Weighted clusters for the spin-1/2 Heisenberg model on a six-coordinated tetragonal net, J = (−1, 0.4, −0.2)

Spins 1/2 sit on an infinite six-coordinated tetragonal net. Its 3D cell has four sites (A1 to A4), and A4(0,−1,1) is A4 shifted by (0,−1,1) cells. Each cell's twelve bonds form three symmetry classes:
class 1, J₁ = −1: A1–A4(0,−1,1), A1–A4(0,−1,−1), A2–A3(1,0,1), A2–A3(1,0,−1) (making chains)
class 2, J₂ = 0.4: A1–A2, A1–A3, A2–A4, A3–A4 (making squares)
class 3, J₃ = −0.2: A1–A2(0,0,−1), A1–A3(0,0,1), A2–A4(0,0,−1), A3–A4(0,0,1) (making chains)
H = Σ J Sᵢ·Sⱼ counts each bond once, with ħ = 1. Bound the ground-state energy per site, e.

Bounds are rounded outwards (lower ones down, upper ones up). Unless stated otherwise, gaps and percentages come from the printed numbers.

Let c₁, c₂, c₃ be the means of ⟨S·S⟩ over each class. Then e = −c₁ + 0.4 c₂ − 0.2 c₃. Adding angular momenta shows −c₁ ≥ −1/4 on a bond, −c₃ ≥ −1/4 on a bond and 2c₂ ≥ −1 on a two-arm star (A1, A2, A3). Multiplying by 1, 0.2 and 0.2 and summing gives e ≥ −0.5000.

Any state bounds e from above. These repeat a unit along the given cell vectors, perhaps with commuting or disjoint gates on top, so that interval arithmetic can evaluate them on the infinite lattice.
optimized unit | repeated by | e ≤
eight unentangled spins | (1,0,1) (0,1,1) (0,0,2) | −0.4 + 10⁻⁶
eight spins with 24 commuting gates exp(−iθSᶻSᶻ), one a bond, in local axes | (1,0,1) (0,1,1) (0,0,2) | −0.4141
one 16-site cluster | (1,1,0) (1,−1,0) (0,0,2) | −0.4145
one 16-site cluster joined by four 4-site gates | (1,1,0) (1,−1,0) (0,0,2) | −0.4149

For Anderson's cluster bound, spread one cell's total couplings, −4 for c₁, 1.6 for c₂ and −0.8 for c₃, over the matching terms in a cluster, to make an operator W. Averaged over its symmetry copies, ⟨W⟩ = 4e in the ground state, so e ≥ λ/4 for its lowest eigenvalue λ. The weights can be tuned, and other terms added with weights that cancel over equivalent places, since neither changes that average. These are five of 36 clusters tried with tuned weights, each the best trade-off of bound and simplicity in its size range, except II, picked as a weaker contrast:
I, A1 with four of its six neighbours and three further sites: A1, A2, A3, A1(0,0,1), A1(0,0,−1), A4(0,−1,0), A2(0,0,−1), A3(0,0,1)
II, a hexagon with two of its 22 neighbours: A1, A2, A1(0,0,1), A4(0,−1,0), A3(0,−1,0), A4(0,−1,1), A3(0,0,1), A2(0,−1,1)
III, a hexagon with four of its 20 neighbours: A1, A2, A4, A2(0,0,1), A4(0,0,1), A3(0,0,1), A3, A1(0,0,1), A1(0,1,0), A3(1,0,1)
IV, a hexagon with six of its 21 neighbours and one further site: A1, A2, A4, A2(0,0,1), A3(1,0,0), A2(0,0,−1), A1(0,0,1), A4(0,0,−1), A3(0,0,1), A3(0,0,−1), A2(−1,0,0), A1(0,0,−1), A4(0,0,1)
V, a class-2 square with eight of its 16 neighbours and four further sites: A1, A2, A4, A3, A1(0,0,1), A1(0,0,−1), A2(0,0,1), A2(0,0,−1), A3(0,0,1), A3(0,0,−1), A4(0,0,1), A4(0,0,−1), A1(0,1,0), A2(−1,0,0), A3(1,0,0), A4(0,−1,0)

The table has certified lower bounds on e, with the number of free weights in brackets. The gap is from a row's best bound to the best trial state's energy, relative to that energy's magnitude, 0.4149.
cluster | sites | bonds by class | equal weights | tuned weights | added pair terms | added four-site terms | gap | seconds
I | 8 | 2+4+4 | −0.4762 | −0.4715 (2) | −0.4695 (3) | none free | 13% | 0.2
II | 8 | 2+4+4 | −0.4942 | none free | none free | none free | 19% | <0.1
III | 10 | 2+8+4 | −0.4523 | −0.4499 (5) | −0.4495 (11) | −0.4493 (92) | 8.3% | 0.6
IV | 13 | 4+10+6 | −0.4442 | −0.4424 (7) | −0.4415 (25) | not run | 6.4% | 2
V | 16 | 8+12+8 | −0.4437 | −0.4414 (1) | −0.4414 (2) | not run | 6.4% | 15
On V, tuned weights close 8.0% of the gap from −0.4437 and added pair terms none.

Number the sites of IV from 1 to 13. Each row's terms share its weight evenly.
for | terms | equal weight | mean in a ground state of that W | tuned weight
c₁ | 4–5, 5–6 | −2 | 0.243 | −2
c₁ | 9–11, 10–11 | −2 | 0.243 | −2
c₂ | 1–2, 2–3 | 0.32 | −0.441 | 0.2
c₂ | 4–7, 6–8 | 0.32 | −0.377 | 0.4
c₂ | 4–13, 6–12 | 0.32 | −0.386 | 0.3
c₂ | 7–9, 8–10 | 0.32 | −0.377 | 0.4
c₂ | 9–13, 10–12 | 0.32 | −0.386 | 0.3
c₃ | 1–6, 3–4 | −4/15 | 0.221 | −0.2
c₃ | 1–9, 3–10 | −4/15 | 0.221 | −0.2
c₃ | 2–7, 2–8 | −4/15 | 0.209 | −0.4
Equal weights let c₂ be −0.441 on 1–2 but −0.377 on the equivalent 7–9. Tuning gives these two terms the weights 0.10 and 0.20, and both means become −0.387 in a mixture of the tuned W's lowest states. For total Sᶻ = 1/2, 3/2, 5/2, 7/2, 9/2, W's lowest levels are −1.7702, −1.7702, −1.6612, −1.5134, −1.3248, and no other sector goes below the least of them. With these rounded weights, interval Cholesky factorization proves W ≥ −1.7703, so e ≥ −0.4426. The table's −0.4424 comes from a separate certificate, with the weights tuned to seven decimals.

That optimum still tells apart operators that the lattice makes equivalent. Added terms equalize the sets (a) and (b) in turn, each the best of up to four tried, using four of the 18 further free weights.
set | added terms | mean just before its turn | weight
(a) | S·S on 1–8, 3–7 | −0.256 | 0
(a) | S·S on 1–13, 3–12 | −0.236 | 0.09
(a) | S·S on 2–9, 2–10 | −0.263 | −0.09
(b) | S·S on 1–7, 3–8 | −0.250 | 0
(b) | S·S on 1–12, 3–13 | −0.230 | 0.09
(b) | S·S on 2–4, 2–6 | −0.273 | −0.09
The ten earlier weights are now −2, −2, 0.15, 0.41, 0.32, 0.4, 0.32, 0.12, 0.12, −1.04. With this rounding, W ≥ −1.7665, so e ≥ −0.4417, a gain of 0.0009. With unrounded weights, the two steps bring 31% and 69% of the gain. The table's −0.4415 comes from a separate certificate, with all 25 free weights tuned to seven decimals.

The best lower bound is the table's entry for V with tuned weights, whose certificate isn't printed. So −0.4414 ≤ e ≤ −0.4149, which is 0.0149 to 0.0414 below the unentangled state's −0.4. Quantum Monte Carlo on 896 sites at temperature 1/40 gives an uncertified −0.4173 ± 0.0001, 91% of the way from the lower bound to the upper.
uncertified mean | optimum of cluster V | best trial state | difference × coefficient in e
c₁ | 0.2422 | 0.2396 | 0.0026
c₂ | −0.3830 | −0.3186 | 0.0258
c₃ | 0.2297 | 0.2392 | −0.0019
The last column adds up to 0.0265, which is cluster V's gap.

Retuning cluster IV, without added terms, at other values of J₃ gives these bounds, beside its uncertified means:
J₃ | e ≥ | c₁ | c₂ | c₃
−0.8 | −0.5855 | 0.25 | −0.36 | 0.24
−0.6 | −0.5370 | 0.25 | −0.37 | 0.24
−0.4 | −0.4890 | 0.24 | −0.37 | 0.24
0 | −0.4011 | 0.24 | −0.41 | −0.03
0.2 | −0.4601 | 0.24 | −0.37 | −0.34
0.6 | −0.6100 | 0.24 | −0.32 | −0.40
Used as a trial state at another J₃, the original ground state has energy e + (c₃)(J₃ + 0.2), which can't be below that row's bound. Since e ≤ −0.4149, J₃ = 0 gives c₃ ≥ (−0.4011 + 0.4149)/0.2 ≥ 0.069.